Lattice gas on the Shastry–Sutherland lattice, with V₁, V₂, V₄, W₁ and W₂

The infinite Shastry–Sutherland lattice has sites (1,−2), (−2,−1), (2,1), (−1,2), repeated with periods (6,0) and (0,6), with metric R² = x² + y². Each site has an occupation n = 0 or 1, and H = Σ V nᵢnⱼ + Σ W nᵢnⱼnₖ, counting each pair once, with couplings labelled by symmetry class. W₁ acts on every image of the triangle (2,1), (−1,2), (1,4) (1 per site). W₂ acts on every image of the right triangle (1,−2), (2,1), (−1,2) (2 per site).

class | R² | example | pairs per site
1 | 8 | (4,−1) to (2,1) | 1/2
2 | 10 | (2,1) to (−1,2) | 2
4 | 32 | (1,−2) to (5,2) | 1/2

Bound the least energy per site E₀ at each density θ from 0 to 1, for (V₁, V₂, V₄, W₁, W₂) = (6, 4, 1, −1, 1), (20, 9, 14, −9, 3), (6, 5, 1, −1, −1), (12, 9, −1, −1, −1) and (−12, 3, 1, 3, 1).

With spatial averages θ = ⟨n⟩, P = ⟨nᵢnⱼ⟩ and T = ⟨nᵢnⱼnₖ⟩, the energy per site is E = (1/2)V₁P₁ + 2V₂P₂ + (1/2)V₄P₄ + W₁T₁ + 2W₂T₂. An inequality that holds in every state of a small cluster can be averaged over all the cluster's symmetry images. That makes it a linear constraint on these moments in any configuration, periodic or not. Below, a, b, c, … are the values on a cluster's sites, in order, and brackets give the classes of their pairs. Coexisting domains of two structures attain the chord between their points (θ, E). Kanamori's method proves a chord to be E₀ by writing E minus the chord as a sum of nonnegative terms.

For (6, 4, 1, −1, 1), E = 3P₁ + 8P₂ + (1/2)P₄ − T₁ + 2T₂. A search of periodic cells suggests these structures, with moments (θ, P₁, P₂, P₄, T₁, T₂):
I: the empty lattice; (0, 0, 0, 0, 0, 0); E = 0
II: particles only where x − y ≡ 1 mod 3 (4-site cell); (1/4, 0, 0, 0, 0, 0); E = 0
III: particles only where y ≡ 1, 5 mod 9 (12-site cell); (1/3, 0, 0, 1/3, 0, 0); E = 1/6
IV: particles only where x ≡ 0 mod 2 (4-site cell); (1/2, 1/2, 0, 1/2, 0, 0); E = 7/4
V: vacancies only where y ≡ 1, 5 mod 9 (12-site cell); (2/3, 1/3, 1/3, 2/3, 0, 1/6); E = 13/3
VI: vacancies only where x − y ≡ 1 mod 3 (4-site cell); (3/4, 1/2, 1/2, 1/2, 1/4, 1/4); E = 6
VII: the full lattice; (1, 1, 1, 1, 1, 1); E = 25/2

On the triangle a (2,1), b (−1,2), c (1,4) [bc in class 1; abc in T₁], L₁ = ⟨bc(1−a)⟩ = P₁ − T₁ ≥ 0.
Chord I–II is exact, as E = L₁ + 2P₁ + 8P₂ + (1/2)P₄ + 2T₂ ≥ 0.
On the rhombus a (1,−2), b (4,−1), c (2,1), d (5,2) [bc in class 1; ab, ac, bd, cd in 2; ad in 4], the integer N = a+b+c+d has ⟨N⟩ = 4θ and ⟨N²⟩ = 4θ + 2P₁ + 8P₂ + 2P₄, so (N−1)(N−2) ≥ 0 gives L₂ = 1 − 4θ + P₁ + 4P₂ + P₄ ≥ 0.
Chord II–III is exact, as E − (2θ − 1/2) = L₁ + (1/2)L₂ + (3/2)P₁ + 6P₂ + 2T₂ ≥ 0.
On (2,1), (−1,2), (1,4) [bc in 1; ab, ac in 2; abc in T₁], L₃ = ⟨(1−a)(1−b)(1−c)⟩ = 1 − 3θ + P₁ + 2P₂ − T₁ ≥ 0.
Chord III–IV is exact, as E − ((19/2)θ − 3) = (1/2)L₂ + (5/2)L₃ + P₂ + (3/2)T₁ + 2T₂ ≥ 0.
On (2,1), (−1,2) [in class 2], L₄ = ⟨(1−a)(1−b)⟩ = 1 − 2θ + P₂ ≥ 0.
On the sites of L₂, N = a+b+c+d has ⟨N⟩ = 4θ and ⟨N²⟩ = 4θ + 2P₁ + 8P₂ + 2P₄, so (N−2)(N−3) ≥ 0 gives L₅ = 3 − 8θ + P₁ + 4P₂ + P₄ ≥ 0.
On the square a (1,−2), b (−2,−1), c (2,1), d (−1,2), add these lines, whose means follow the arrows:
  −(a + b + c + d) → −4θ
  abc + abd + acd + bcd → 4T₂
Over 2⁴ states the least sum is −2, so L₆ = 1 − 2θ + 2T₂ ≥ 0.
Chord IV–V is exact, as E − ((31/2)θ − 6) = (5/2)L₃ + L₄ + (1/2)L₅ + L₆ + (3/2)T₁ ≥ 0.
On (4,−1), (2,1) [in class 1], L₇ = ⟨(1−a)(1−b)⟩ = 1 − 2θ + P₁ ≥ 0.
Chord V–VI is exact, as E − (20θ − 9) = L₃ + 4L₄ + (1/2)L₅ + L₆ + (3/2)L₇ ≥ 0.
On (1,−2), (5,2) [in class 4], L₈ = ⟨(1−a)(1−b)⟩ = 1 − 2θ + P₄ ≥ 0.
On (1,−2), (2,1), (−1,2) [ab, bc in class 2; abc in T₂], L₉ = ⟨b(1−a)(1−c)⟩ = θ − 2P₂ + T₂ ≥ 0.
Chord VI–VII is exact, as E − (26θ − 27/2) = L₃ + 10L₄ + 2L₇ + (1/2)L₈ + 2L₉ ≥ 0.

So at chemical potential μ the ground state has θ = 1/4 for 0 < μ < 2, θ = 1/3 for 2 < μ < 19/2, θ = 1/2 for 19/2 < μ < 31/2, θ = 2/3 for 31/2 < μ < 20 and θ = 3/4 for 20 < μ < 26. A linear program at fixed θ also bounds E₀, starting from the range that the one-site moment leaves each term alone (Fréchet's inequalities). The table gives its bound at the θ of II, III, IV, V and VI as larger clusters are admitted, and the worst gap there, relative to the 5/4 by which IV beats a random arrangement with the same θ, which has E = 3.

θ | 1/4 | 1/3 | 1/2 | 2/3 | 3/4 | gap
each term alone (Fréchet) | −1/4 | −1/3 | −1/2 | 19/6 | 11/2 | 180%
plus L on ≤ 3 sites | 0 | 0 | 3/2 | 23/6 | 6 | 40%
plus L on ≤ 4 sites | 0 | 1/6 | 7/4 | 13/3 | 6 | 0

For (20, 9, 14, −9, 3), E = 10P₁ + 18P₂ + 7P₄ − 9T₁ + 6T₂. The candidates are:
I: θ = 0, E = 0
II: θ = 1/4, E = 0
VIII: particles only where x ≡ 2 mod 3 (4-site cell); (1/2, 0, 1/4, 0, 0, 0); E = 9/2
VI: θ = 3/4, E = 67/4
VII: θ = 1, E = 32

Chord I–II is exact, as E = 9L₁ + P₁ + 18P₂ + 7P₄ + 6T₂ ≥ 0.
On the rhombus a (1,−2), b (4,−1), c (2,1), d (5,2) [bc in 1; ab, ac, bd, cd in 2; ad in 4; abc, bcd in T₁], L₁₀ = ⟨abd(1−c) + acd(1−b) + bc(1−a)(1−d) + (1−a)(1−b)(1−c)(1−d)⟩ = 1 − 4θ + 2P₁ + 4P₂ + P₄ − 4T₁ ≥ 0.
Chord II–VIII is exact, as E − (18θ − 9/2) = (9/2)L₁₀ + P₁ + (5/2)P₄ + 9T₁ + 6T₂ ≥ 0.
Chord VIII–VI is exact, as E − (49θ − 20) = 9L₃ + 3L₆ + L₇ + 7L₈ ≥ 0.
Chord VI–VII is exact, as E − (61θ − 29) = 9L₃ + 12L₄ + L₇ + 7L₈ + 6L₉ ≥ 0.
So θ = 1/4 for 0 < μ < 18, θ = 1/2 for 18 < μ < 49 and θ = 3/4 for 49 < μ < 61.

For (6, 5, 1, −1, −1), E = 3P₁ + 10P₂ + (1/2)P₄ − T₁ − 2T₂. The candidates are:
I: θ = 0, E = 0
II: θ = 1/4, E = 0
III: θ = 1/3, E = 1/6
IV: θ = 1/2, E = 7/4
IX: vacancies only where x − y ≡ 1, 11 mod 12 (8-site cell); (3/4, 1/2, 1/2, 1/2, 1/4, 1/2); E = 11/2
VII: θ = 1, E = 21/2

On (1,−2), (2,1), (−1,2) [ab in class 2; abc in T₂], L₁₁ = ⟨ab(1−c)⟩ = P₂ − T₂ ≥ 0.
Chord I–II is exact, as E = L₁ + 2L₁₁ + 2P₁ + 8P₂ + (1/2)P₄ ≥ 0.
Chord II–III is exact, as E − (2θ − 1/2) = L₁ + (1/2)L₂ + 2L₁₁ + (3/2)P₁ + 6P₂ ≥ 0.
Chord III–IV is exact, as E − ((19/2)θ − 3) = (1/2)L₂ + (5/2)L₃ + 2L₁₁ + P₂ + (3/2)T₁ ≥ 0.
On a (1,−2), b (2,1), c (−1,2), d (5,2), e (1,4), add:
  a + d → 2θ
  ab + bd → 2P₂
  −2ad → −2P₄
  2bce → 2T₁
  −2(abc + bde) → −4T₂
Over 2⁵ states the least sum is 0, so L₁₂ = θ + P₂ − P₄ + T₁ − 2T₂ ≥ 0.
Chord IV–IX is exact, as E − (15θ − 23/4) = (7/4)L₃ + (1/4)L₄ + (5/4)L₅ + (1/2)L₁₁ + (3/4)L₁₂ ≥ 0.
Chord IX–VII is exact, as E − (20θ − 19/2) = L₃ + 6L₄ + 2L₇ + (1/2)L₈ + 2L₁₁ ≥ 0.
So θ = 1/4 for 0 < μ < 2, θ = 1/3 for 2 < μ < 19/2, θ = 1/2 for 19/2 < μ < 15 and θ = 3/4 for 15 < μ < 20. At θ = 1/2 the linear program's bound, with Fréchet's inequalities always kept, drops from 7/4 to 11/8 without L₃ and 27/16 without L₁₁. No other single L matters there.

For (12, 9, −1, −1, −1), E = 6P₁ + 18P₂ − (1/2)P₄ − T₁ − 2T₂. The candidates are:
I: θ = 0, E = 0
III: θ = 1/3, E = −1/6
IV: θ = 1/2, E = 11/4
V: θ = 2/3, E = 22/3
IX: θ = 3/4, E = 21/2
VII: θ = 1, E = 41/2

Chord I–III is exact, as E + (1/2)θ = (3/2)L₁ + L₁₁ + (1/2)L₁₂ + (9/2)P₁ + (33/2)P₂ ≥ 0.
Chord III–IV is exact, as E − ((35/2)θ − 6) = 6L₃ + L₁₁ + (1/2)L₁₂ + (9/2)P₂ + (9/2)T₁ ≥ 0.
Chord IV–V is exact, as E − ((55/2)θ − 11) = (11/2)L₃ + 4L₄ + (1/2)L₅ + L₁₂ + (7/2)T₁ ≥ 0.
Chord V–IX is exact, as E − (38θ − 18) = 2L₃ + 11L₄ + (1/2)L₅ + (7/2)L₇ + L₁₂ ≥ 0.
Chord IX–VII is exact, as E − (40θ − 39/2) = (3/2)L₃ + (27/2)L₄ + (9/2)L₇ + L₁₁ + (1/2)L₁₂ ≥ 0.
So θ = 1/3 for −1/2 < μ < 35/2, θ = 1/2 for 35/2 < μ < 55/2, θ = 2/3 for 55/2 < μ < 38 and θ = 3/4 for 38 < μ < 40. At θ = 1/2 the linear program's bound drops from 11/4 to 15/8 without L₃. No other single L matters there.

For (−12, 3, 1, 3, 1), E = −6P₁ + 6P₂ + (1/2)P₄ + 3T₁ + 2T₂. The candidates are:
I: θ = 0, E = 0
X: particles only where y ≡ 1, 8 mod 9 (12-site cell); (1/3, 1/3, 0, 0, 0, 0); E = −2
IV: θ = 1/2, E = −11/4
XI: vacancies only where y ≡ 1, 8 mod 9 (12-site cell); (2/3, 2/3, 1/3, 1/3, 1/3, 1/6); E = −1/2
XII: vacancies only where x − y ≡ 1, 5, 15 mod 24 (16-site cell); (3/4, 3/4, 1/2, 5/8, 1/2, 1/4); E = 13/16
XIII: vacancies only at (−7,−4), (−5,−2), (4,−1), (2,1), (10,5), (8,7), (−1,8), (1,10), with periods (18,0), (0,18) (36-site cell); (7/9, 7/9, 5/9, 5/9, 5/9, 1/3); E = 23/18
VII: θ = 1, E = 11/2

On (2,1), (−1,2), (1,4) [ab, ac in class 2; abc in T₁], ⟨ab(1−c) + ac(1−b)⟩ = 2P₂ − 2T₁, so L₁₃ = P₂ − T₁ ≥ 0.
On the sites of L₃, ⟨b(1−a)(1−c) + c(1−a)(1−b)⟩ = 2θ − 2P₁ − 2P₂ + 2T₁, so L₁₄ = θ − P₁ − P₂ + T₁ ≥ 0.
Chord I–X is exact, as E + 6θ = 3L₁₃ + 6L₁₄ + 9P₂ + (1/2)P₄ + 2T₂ ≥ 0.
Chord X–IV is exact, as E − (−(9/2)θ − 1/2) = (1/2)L₂ + (7/2)L₁₃ + (13/2)L₁₄ + 7P₂ + 2T₂ ≥ 0.
Chord IV–XI is exact, as E − ((27/2)θ − 19/2) = 7L₄ + (1/2)L₅ + L₆ + (7/2)L₁₃ + (13/2)L₁₄ ≥ 0.
On a (1,−2), b (−2,−1), c (2,1), d (−1,2), e (5,2), f (1,4), g (−2,5), add:
  −(c + d + g) − 2e − 3(a + b) → −11θ
  dg → P₂
  2ae → 2P₄
  bg − de → 0, in a further class 6, with R² = 36
  be − eg → 0, in a further class 7, with R² = 58
  −2cdf → −2T₁
  2cef + abc + abd + acd + bcd → 6T₂
Over 2⁷ states the least sum is −6, so L₁₅ = 6 − 11θ + P₂ + 2P₄ − 2T₁ + 6T₂ ≥ 0.
Chord XI–XII is exact, as E − ((63/4)θ − 11) = (37/4)L₄ + (1/4)L₆ + (5/2)L₁₃ + 6L₁₄ + (1/4)L₁₅ ≥ 0.
Chord XII–XIII is exact, as E − ((67/4)θ − 47/4) = (41/4)L₄ + (1/2)L₉ + (5/2)L₁₃ + 6L₁₄ + (1/4)L₁₅ ≥ 0.
Chord XIII–VII is exact, as E − (19θ − 27/2) = 13L₄ + (1/2)L₈ + 2L₉ + 3L₁₃ + 6L₁₄ ≥ 0.
So θ = 1/3 for −6 < μ < −9/2, θ = 1/2 for −9/2 < μ < 27/2, θ = 2/3 for 27/2 < μ < 63/4, θ = 3/4 for 63/4 < μ < 67/4 and θ = 7/9 for 67/4 < μ < 19.

The searches whose results were kept took 0.7 s.